The spinless Salpeter equation for a particle of mass 1 in a half-screened charge

In the continuum in three dimensions (ħ = c = 1), H = √(p² + 1) + V(r), with V = −0.175(1 + e^(−0.05r))/r. Bound the lowest level E for ℓ = 0, 1 and 3. Gaps are relative to the binding energy below 1.

Bounds are rounded outwards (lower ones down, upper ones up); those from the best φ have an extra margin of 10⁻⁸. Gaps and other percentages come from the printed numbers.

Two local substitutes for the root give lower bounds. One is Herbst's inequality, which in the sector ℓ is |p| ≥ C/r with C = 2Γ(ℓ/2 + 1)²/Γ(ℓ/2 + ½)². It's applied after √(p² + 1) ≥ s|p| + √(1 − s²) for any s in [0, 1]. The other uses that the square root is operator monotone: for any φ(r), 1 + p² ≥ M = 1 + φ′ + (2ℓ + 2)φ/r − φ², so H ≥ V + √M if M ≥ 0. From above, the root lies below each tangent (1 + p² + μ²)/(2μ), which gives a Schrödinger operator, and Ritz's method can take it exactly in momentum space. All bounds are proved in interval arithmetic. Brackets show the gap to the best bound on the other side.

For ℓ = 0, where the binding energy is about 0.0622 (uncertified):
- With C = 2/π and s = 0.55, V + 0.55C/r ≥ 0, with its minimum at r → ∞, and the mass adds about 0.83516, so E ≥ 0.835 (166%).
- φ = 0.16/r + 0.367r/√(0.01 + r²) gives M = 0.1344/r² + 1 + 0.98356/√(0.01 + r²) − 0.134689r²/(0.01 + r²) − 0.367r²/(0.01 + r²)^(3/2) and E ≥ 0.9302 (13%), tightest at r = ∞.
- φ = 0.161/r + 0.3606r/√(0.01 + r²) + 0.0083r e^(−0.2r) gives M = 0.135079/r² + 1 + 0.0222274e^(−0.2r) − 0.00166r e^(−0.2r) + 0.9656868/√(0.01 + r²) − 0.00006889r²e^(−0.4r) − 0.00598596r²e^(−0.2r)/√(0.01 + r²) − 0.13003236r²/(0.01 + r²) − 0.3606r²/(0.01 + r²)^(3/2) and E ≥ 0.9326 (8.9%), tightest at r ≈ 0.85, 6.5 and ∞.
- φ = 0.1612/r + 0.346r/√(0.01 + r²) + 0.0137r e^(−0.2r) + 0.0223r e^(−r) gives E ≥ 0.9333 (7.7%), tightest at r ≈ 0.77 and 4.7.
- The best φ solves a Klein–Gordon problem: a validated node count shows 1 + p² ≥ max(0.9338 − V, 0)², so E ≥ 0.9338 (6.9%).
- The nonrelativistic tangent μ = 1 adds 1 to the level of p²/2 + V, at most −0.05335, so E ≤ 0.9467 (21%).
- The tangent μ = 1.067 adds about 1.00210 to the level of p²/2.134 + V, at most −0.05741, so E ≤ 0.9447 (18%).
- The radial function e^(−0.42r) has ⟨V⟩ ≈ −0.13897 and ⟨p²⟩ = 0.1764, so Jensen's inequality would put its kinetic term below 1.08462. Its momentum density, ∝ p²/(p² + 0.1764)⁴, gives about 1.07907, so E ≤ 0.9401 (10%).
- Polynomials of 4, 6 and 8 terms times e^(−0.8r) give E ≤ 0.93907, 0.93826 and 0.93811 (1.4 s).
So 0.9338 ≤ E ≤ 0.93811, a gap of 6.9%. The last Ritz step gained 3.5% of that.

For ℓ = 1, where the binding energy is about 0.00927 (uncertified):
- With C = π/2 and s = 0.23, V + 0.23C/r ≥ 0, with its minimum at r → ∞, and the mass adds about 0.973191, so E ≥ 0.9731 (190%).
- φ = 1.5/r gives M = 2.25/r² + 1 and E ≥ 0.9798 (118%), tightest at r ≈ 6.4.
- φ = 0.5/r + 0.14r/√(25 + r²) gives M = 1.25/r² + 1 + 0.56/√(25 + r²) − 0.0196r²/(25 + r²) − 0.14r²/(25 + r²)^(3/2) and E ≥ 0.99014 (6.4%), tightest at r ≈ 9.0 and ∞.
- φ = 0.34/r + 0.133r/√(25 + r²) + 1.22/(50 + r) gives M = 0.9044/r² + 1 + 0.57456/√(25 + r²) + 4.0504/(r(50 + r)) − 0.017689r²/(25 + r²) − 0.32452r/((50 + r)√(25 + r²)) − 0.133r²/(25 + r²)^(3/2) − 2.7084/(50 + r)² and E ≥ 0.99061 (1.3%), tightest at r ≈ 3.9 and 14.
- The best φ gives E ≥ 0.9907275 (0.049%).
- The nonrelativistic tangent μ = 1 adds 1 to the level of p²/2 + V, at most −0.00904594, so E ≤ 0.9909541 (2.4%).
- The tangent μ = 1.014 adds about 1.00009665 to the level of p²/2.028 + V, at most −0.00923265, so E ≤ 0.9908640 (1.5%).
- The radial function r e^(−0.17r) has ⟨V⟩ ≈ −0.02346739 and ⟨p²⟩ = 0.0289, so Jensen's inequality would put its kinetic term below 1.01434709. Its momentum density, ∝ p⁴/(p² + 0.0289)⁶, gives about 1.01422586, so E ≤ 0.9907585 (0.33%).
- Polynomials of 4, 6 and 8 terms times r e^(−0.25r) give E ≤ 0.99074467, 0.99073257 and 0.99073202 (1.8 s).
So 0.9907275 ≤ E ≤ 0.99073202, a gap of 0.049%. The last Ritz step gained 12% of that.

For ℓ = 3, where the binding energy is about 0.00103 (uncertified):
- With C = 9π/8 and s = 0.1, V + 0.1C/r ≥ 0, with its minimum at r → ∞, and the mass adds about 0.994987, so E ≥ 0.99498 (388%).
- φ = 3.5/r gives M = 12.25/r² + 1 and E ≥ 0.99863 (33%), tightest at r ≈ 57.
- φ = 0.69/r + 0.0417 gives M = 4.3539/r² + 0.276054/r + 0.99826111 and E ≥ 0.9989663 (0.53%), tightest at r ≈ 95.
- φ = 0.43/r + 0.0439 + 0.00068r e^(−0.05r) gives M = 2.8251/r² + 0.313446/r + 0.99807279 + 0.0055352e^(−0.05r) − 0.000093704r e^(−0.05r) − 0.0000004624r²e^(−0.1r) and E ≥ 0.9989692 (0.25%), tightest at r ≈ 28 and 86.
- The best φ gives E ≥ 0.9989717119 (0.0018%).
- The nonrelativistic tangent μ = 1 adds 1 to the level of p²/2 + V, at most −0.0010268490, so E ≤ 0.998973151 (0.14%).
- The tangent μ = 1.0013 adds about 1.0000008439 to the level of p²/2.0026 + V, at most −0.0010284980, so E ≤ 0.998972346 (0.062%).
- The radial function r³ e^(−0.05r) has ⟨V⟩ = −47719/20995200 ≈ −0.0022728528 and ⟨p²⟩ = 0.0025, so Jensen's inequality would put its kinetic term below 1.0012492198. Its momentum density, ∝ p⁸/(p² + 0.0025)¹⁰, gives about 1.0012487763, so E ≤ 0.998975924 (0.41%).
- Polynomials of 4, 6 and 8 terms times r³ e^(−0.05r) give E ≤ 0.998972137, 0.998971774 and 0.998971730 (1.8 s).
So 0.9989717119 ≤ E ≤ 0.998971730, a gap of 0.0018%.

The step from ℓ = 0 to ℓ = 1 is therefore between 0.0526 and 0.0570.